A sum of squares for a Heisenberg magnet on a graph of eight sites and eleven bonds

Site i has spin sᵢ and spin vector Sᵢ (ħ = 1). Enclose the lowest eigenvalue E₀ of
  H = 2S₁·S₂ + 2S₁·S₃ + 3S₂·S₄ + S₂·S₅ + S₃·S₄ + 3S₃·S₆ + 3S₃·S₇ + 2S₄·S₈ + 3S₅·S₆ + 3S₅·S₇ + 2S₅·S₈, with all spins 1/2

Bounds are rounded outwards (lower ones down, upper ones up). Percentages come from the rounded numbers as printed.

The aim is to write the energy as a constant plus squares A†A, whose means cannot be negative. Write [i j] for 4Sᵢ·Sⱼ. For spins ½, [i j]² = 3 − 2[i j] and [i j][j k] + [j k][i j] = 2[i k]. H is unchanged by the site permutations (6 7) and (1 8)(2 4)(3 5). Average the ground state over the group that these generate, and write ≃ between operators that then have equal means. Let K = 4H ≃ 4[1 2] + 4[1 3] + 3[2 4] + 2[2 5] + 12[3 6], and take
  A₁ = 3[1 7] + 2[2 7] − [6 7]
    A₁² = 42 − 18[1 7] + 12[1 2] − 6[1 6] − 8[2 7] − 4[2 6] − 2[6 7] ≃ 42 − 24[1 6] + 12[1 2] − 12[2 6] − 2[6 7]
  A₂ = 4 + [2 4] + [4 8]
    A₂² = 22 + 6[2 4] + 6[4 8] + 2[2 8] ≃ 22 + 6[2 4] + 6[1 2] + 2[1 4]
  A₃ = 14 + [2 5] + 4[5 6] + 3[5 7] + 2[5 8]
    A₃² = 286 + 26[2 5] + 80[5 6] + 66[5 7] + 48[5 8] + 8[2 6] + 6[2 7] + 4[2 8] + 24[6 7] + 16[6 8] + 12[7 8] ≃ 286 + 26[2 5] + 146[3 6] + 48[1 3] + 14[2 6] + 4[1 4] + 24[6 7] + 28[1 6]
Let W = A₁² + 6A₂² + A₃², and compare it with the energy term by term:
operator | coefficient in W | in 12K
[1 2] | 12 + 6·6 = 48 | 48
[1 3] | 48 | 48
[2 4] | 6·6 = 36 | 36
[2 5] | 26 | 24
[3 6] | 146 | 144
[1 6] | −24 + 28 = 4 | 0
[2 6] | −12 + 14 = 2 | 0
[6 7] | −2 + 24 = 22 | 0
[1 4] | 6·2 + 4 = 16 | 0
1 | 42 + 6·22 + 286 = 460 | 0
So 12K ≃ W − 460 − 2[2 5] − 2[3 6] − 4[1 6] − 2[2 6] − 22[6 7] − 16[1 4]. As ⟨W⟩ ≥ 0 and each bracket is −3 or 1, 4E₀ ≥ (−460 − 2 − 2 − 4 − 2 − 22 − 16)/12 = −127/3 ≥ −42.3334.

For an upper bound, take 2a + 2b − 2c − d, where a = (1,2)(3,6)(4,8)(5,7), b = (1,2)(3,7)(4,8)(5,6), c = (1,8)(2,4)(3,6)(5,7), d = (1,6)(2,4)(3,5)(7,8) are products of singlets (↑↓ − ↓↑)/√2. Between two of them, Sᵢ·Sⱼ is −3/4 or 3/4 times the overlap if their bonds link i to j in an odd or even number of steps, and otherwise 0. So
  ⟨a|H|a⟩ = (3/4)(−2 − 3 − 2 − 3) = −15/2
  ⟨a|b⟩ = 1/2, ⟨a|H|b⟩ = (3/8)(−2 − 3 − 3 − 2 − 3 − 3) = −6
  ⟨a|c⟩ = −1/2, ⟨a|H|c⟩ = (−3/8)(−2 − 3 − 3 − 2 − 3) = 39/8
  ⟨a|d⟩ = 1/8, ⟨a|H|d⟩ = (3/32)(−2 + 2 − 3 + 1 + 1 − 3 + 3 − 2 + 3 − 3 + 2) = −3/32
  ⟨b|H|b⟩ = (3/4)(−2 − 3 − 2 − 3) = −15/2
  ⟨b|c⟩ = −1/4, ⟨b|H|c⟩ = (−3/16)(−2 − 3 − 3 − 3 − 2 − 3 − 3) = 57/16
  ⟨b|d⟩ = −1/8, ⟨b|H|d⟩ = (−3/32)(−2 − 2 − 3 − 1 − 1 + 3 − 3 − 2 − 3 + 3 − 2) = 39/32
  ⟨c|H|c⟩ = (3/4)(−3 − 3 − 3) = −27/4
  ⟨c|d⟩ = −1/4, ⟨c|H|d⟩ = (−3/16)(2 − 3 − 3 + 3 + 3 − 3 + 2) = −3/16
  ⟨d|H|d⟩ = (3/4)(−3) = −9/4
and ⟨H⟩ = [4·(−15/2) + 8·(−6) − 8·(39/8) − 4·(−3/32) + 4·(−15/2) − 8·(57/16) − 4·(39/32) + 4·(−27/4) + 4·(−3/16) − 9/4]/[4 + 8·(1/2) − 8·(−1/2) − 4·(1/8) + 4 − 8·(−1/4) − 4·(−1/8) + 4 + 4·(−1/4) + 1] = −105/11 ≤ −9.5454.

Hence −10.5834 ≤ E₀ ≤ −9.5454, a gap of 11% of the trial energy's depth below the spectrum's mean (at 0). Numerically (uncertified) E₀ ≈ −9.7795, so the lower bound has 77% of the slack.